Whole electrons as constraints: H₂GeCH as the Ge–C bond stretches, (5e, 5o)

The model geometry is planar Cs, with these bond lengths in Å: Ge–C 1.75; C–H1 1.08; Ge–H2 1.52; Ge–H3 1.53. Angles: H2–Ge–C 121°, H3–Ge–C 123°, H1–C–Ge 152°. Dihedral: H2–Ge–C–H1 180°. From there Ge–C is set to r = 1.75, 3.5, 4.4 and 5.6 Å, the pieces moving rigidly. At each point H is the Coulomb Hamiltonian of 5 electrons in the 5 active orbitals of a ²A′ CASSCF/cc-pVDZ solution, with 18 inner orbitals (14 a′, 4 a″) kept full. This finite model is defined by its integrals in double precision, and its lower bounds say nothing about the continuum.

The active orbitals are rotated to diagonalize their Löwdin population on one side of the bond, A (C and H1), assigned to A if that exceeds ½, and made natural within each side. At 5.6 Å, A has orbitals 1, 2 and 3 of these (Cs labels):
1 (a′): on C; C 2p 54%, C 2s 41%
2 (a″): C 2pπ
3 (a′): C 2p
4 (a″): Ge 4pπ
5 (a′): on Ge; Ge 4p 62%, Ge 4s 28%

E(r) is H's lowest doublet eigenvalue, in millihartree (mEh) from −2114.862 hartree, and the stretching energy is E(5.6 Å) − E(1.75 Å). Do the density-matrix lower bounds share out fractions of an electron, and what does it buy to forbid that?

Energy bounds are rounded outwards (lower ones down, upper ones up). The gaps and percentages that follow come from the printed numbers, and are rounded up where marked ≤.

⟨H⟩ is linear in the one- and two-electron density matrices (the moments), so its minimum under conditions that every state obeys is a lower bound, here certified in interval arithmetic. The minimizing moments are called the optimum. With annihilators a, occupations n = a†a and their total N, ⟨B†B⟩ ≥ 0 for any linear combination B of monomials aa (D), a†a† (Q) or a†a (G). For aaa (T1) or a†aa (T2), the three-electron terms cancel in ⟨B†B + BB†⟩ ≥ 0. With S_z = S = 1/2, the sum rules are ⟨X(N↑ − 3)⟩ = ⟨X(N↓ − 2)⟩ = ⟨XS₊⟩ = 0 for X = 1 or a†a.

A count K, meaning a sum of occupations with integer coefficients, has integer eigenvalues, so ⟨(K − j)(K − j − 1)⟩ ≥ 0 for every whole j. This cut is linear in the moments. It says that if ⟨K⟩ has the fractional part f, then K's variance is at least f(1 − f), where G only asks for 0.

Full CI gives a numerically exact trial state Ψ, and a stretching energy of 156.124 mEh. Each lower bound below is followed by its gap to the trial energy, as a share of that. N_A counts the active electrons on A, and is listed by its mean and variance (rounded and uncertified).
r | E ≤ | N_A in Ψ | E ≥ by DQG | its N_A | E ≥ by DQG+T1+T2 | its N_A
1.75 Å | −0.412 | 3.136, 0.580 | −2.82 (1.5%) | 3.134, 0.561 | −0.474 (0.040%) | 3.136, 0.579
3.5 Å | 150.761 | 3.009, 0.038 | 148.12 (1.7%) | 3.010, 0.041 | 150.535 (0.14%) | 3.009, 0.039
4.4 Å | 155.360 | 3.000, 0.003 | 154.686 (0.43%) | 2.999, 0.003 | 155.353 (0.0045%) | 3.000, 0.003
5.6 Å | 155.712 | 3.000, 0.000 | 155.365 (0.22%) | 2.999, 0.000 | 155.711 (≤ 0.00065%) | 3.000, 0.000
At 5.6 Å neither optimum clearly breaks the cut for N_A, but other counts can still be too sharp.

At 5.6 Å, Ψ has the leading weights |11111⟩ 1.00 (digits are occupations), and the mean occupations 1.00, 1.00, 1.00, 1.00, 1.00. The DQG optimum has 1.02, 0.99, 0.99, 0.87, 1.13. A search over coefficients 0 and ±1 now adds, at first one at a time, cuts that are violated by over 0.001 (n with no arrow counts both spins). Each line describes the optimum under the cuts above it, only the first few are shown, and a sum marked ≈ was taken before rounding. From DQG, each line's cut is the best of up to six tried.

From DQG, where E ≥ 155.365:
K = n₂ + n₃ + n₄ − n₁ has the mean 0.987 + 0.988 + 0.866 − 1.024 ≈ 1.817 and, from its terms' variances and covariances, the variance 0.015 + 0.013 + 0.131 + 0.028 + 2(0.001 − 0.034 + 0.015 − 0.025 + 0.013 − 0.060) ≈ 0.006, below 0.817×0.183 = 0.150 (in Ψ, 2.000 and 0.000). Imposing ⟨(K − 1)(K − 2)⟩ ≥ 0 gives E ≥ 155.397, with 9.2% of the gap closed.
K = n₁ + n₃ + n₅↑ − n₂ has the mean 1.372 and the variance 0.203, below 0.372×0.628 = 0.234 (in Ψ, 1.333 and 0.222). Imposing ⟨(K − 1)(K − 2)⟩ ≥ 0 gains next to nothing.
K = n₁ + n₅ − n₂ has the mean 1.152 and the variance 0.111, below 0.152×0.848 = 0.129 (in Ψ, 1.000 and 0.000). Imposing ⟨(K − 1)(K − 2)⟩ ≥ 0 gains next to nothing.

At 3.5 Å, the orbitals are 1 [on C, a′], 2 [C 2pπ, a″], 3 [C 2p, a′], 4 [Ge 4pπ, a″] and 5 [on Ge, a′], with the first 3 on A. Ψ has the leading weights |11111⟩ 0.939, |21011⟩ 0.019, |21110⟩ 0.019, |01112⟩ 0.0074, and the mean occupations 1.03, 1.00, 0.98, 1.00, 0.99. The DQG optimum has 1.10, 0.97, 0.93, 0.97, 1.02.

From DQG, where E ≥ 148.12:
K = n₂ + n₄ has the mean 0.974 + 0.970 ≈ 1.943 and, from its terms' variances and covariances, the variance 0.031 + 0.039 + 2(−0.028) ≈ 0.013, below 0.943×0.057 = 0.054 (in Ψ, 1.998 and 0.004). Imposing ⟨(K − 1)(K − 2)⟩ ≥ 0 gives E ≥ 148.21, with 3.4% of the gap closed.
K = n₁ + n₅ has the mean 2.107 and the variance 0.076, below 0.107×0.893 = 0.096 (in Ψ, 2.024 and 0.033). Imposing ⟨(K − 2)(K − 3)⟩ ≥ 0 gives E ≥ 148.23, with 4.2% of the gap closed so far.

From DQG+T1+T2, where E ≥ 150.535:
K = n₂ + n₄ has the mean 1.9834 and the variance 0.0118, below 0.9834×0.0166 = 0.0163 (in Ψ, 1.9979 and 0.0044). Imposing ⟨(K − 1)(K − 2)⟩ ≥ 0 gives E ≥ 150.547, with 5.3% of the gap closed.

The lower bounds after up to 28 such cuts each (at most 12 a round), with the share of each gap that the cut for N_A alone closes, and that all of them close (– if the search found none violated by over 0.001 at the start, or there was no gap):
r | DQG and cuts | N_A alone | all cuts | DQG+T1+T2 and cuts | N_A alone | all cuts
1.75 Å | −2.82 (1.5%) | – | – | −0.474 (0.040%) | – | –
3.5 Å | 148.23 (1.6%) | – | 4.2% | 150.547 (0.14%) | – | 5.3%
4.4 Å | 154.869 (0.31%) | – | 27% | 155.353 (0.0045%) | – | –
5.6 Å | 155.400 (0.20%) | – | 10% | 155.711 (≤ 0.00065%) | – | –

At 5.6 Å, DQG with cuts (5.3 s, the whole search included) is still looser than DQG+T1+T2 without (1.0 s). In this orbital space the stretching energy is at least 155.365 − (−0.412) = 155.777 mEh by DQG, and at least 155.711 − (−0.412) = 156.123 by DQG+T1+T2.